A wire with seven sharp bends

A hard-walled strip of width 1 has mitred corners. Its centre line comes from infinity, turns 120° left at A, runs 1.5, turns 60° right at B, runs 1, turns 75° right at C, runs 3.5, turns 105° left at D, runs 1, turns 30° left at E, runs 3, turns 150° right at F, runs 4.5, turns 75° left at G, and goes on for ever. Bound the eigenvalues λₙ of −∇² below the continuum's edge π².

Bounds are rounded outwards (lower ones down, upper ones up), and the sector's radius is rounded down. Gaps and binding energies come from the printed numbers.

A 30° sector of radius 3.863 fits into the outer corner at F, out to the inner corner. The first zero of J₆ is below 9.937, so λ₁ ≤ (9.937/3.863)² ≤ 6.618, which is already below the edge.

Let the two leads start 1/4 beyond the first and last inner corners. Cut each lead off. A hard wall at the cut raises the levels. A Robin wall with the coefficient κ = √(t − ε), where t is that lead's threshold, can only lower any level that lies below the energy ε. With ε at the edge, finite elements (Lehmann–Goerisch from below, Ritz from above) bracket the count:

lead kept, in widths | Robin levels ≥ | hard levels ≤ | count | time
0 | 5.827, 7.436, 8.596, 9.177, 9.590, 10.35 | 5.829, 8.380, 8.601, 9.764, 10.17 | 4 to 5 | 0.9 s
1/2 | 5.827, 7.731, 8.597, 9.352, 9.597, 10.34 | 5.829, 7.952, 8.599, 9.661, 9.888 | 4 to 5 | 0.8 s
3/2 | 5.827, 7.822, 8.596, 9.471, 9.607, 10.30 | 5.829, 7.843, 8.599, 9.613, 9.627, 10.38 | 5 | 0.8 s

Putting ε at each level gives the lower bounds below, and trial tails that decay at the rate κ give the upper ones. Binding is the edge minus the upper bound.

n | κ | lower | upper | binding/edge | gap/binding
1 | 2.01 | 5.82791 | 5.82801 | 40.9% | 0.0025%
2 | 1.425 | 7.821 | 7.835 | 20.6% | 0.69%
3 | 1.127 | 8.59731 | 8.59818 | 12.9% | 0.068%
4 | 0.5839 | 9.52770 | 9.52846 | 3.46% | 0.22%
5 | 0.5039 | 9.61463 | 9.61552 | 2.57% | 0.35%

The earlier Robin levels give the slightly better λ₂ ≥ 7.822.

By these tables, exactly five levels lie below the edge. By the same method, a lone bend has its lowest level in [9.8597, 9.8599] at 30°, [9.7195, 9.7199] at 60°, [9.5159, 9.5166] at 75°, [8.6429, 8.6454] at 105°, [7.9131, 7.9186] at 120° and [5.8233, 5.8309] at 150°. So by the upper bounds λ₁ binds 1.00 times as strongly as the sharpest bend alone. The table gives the trial probabilities (uncertified).

n | AB | BC | CD | DE | EF | FG | both ends
1 | <0.1% | <0.1% | <0.1% | <0.1% | 50.0% | 50.0% | <0.1%
2 | 48.3% | 4.9% | 1.0% | <0.1% | <0.1% | <0.1% | 45.8%
3 | <0.1% | 0.1% | 49.1% | 41.1% | 9.2% | 0.4% | 0.1%
4 | <0.1% | <0.1% | <0.1% | <0.1% | 0.6% | 47.0% | 52.4%
5 | 6.1% | 34.9% | 48.0% | 1.1% | 0.6% | 0.1% | 9.2%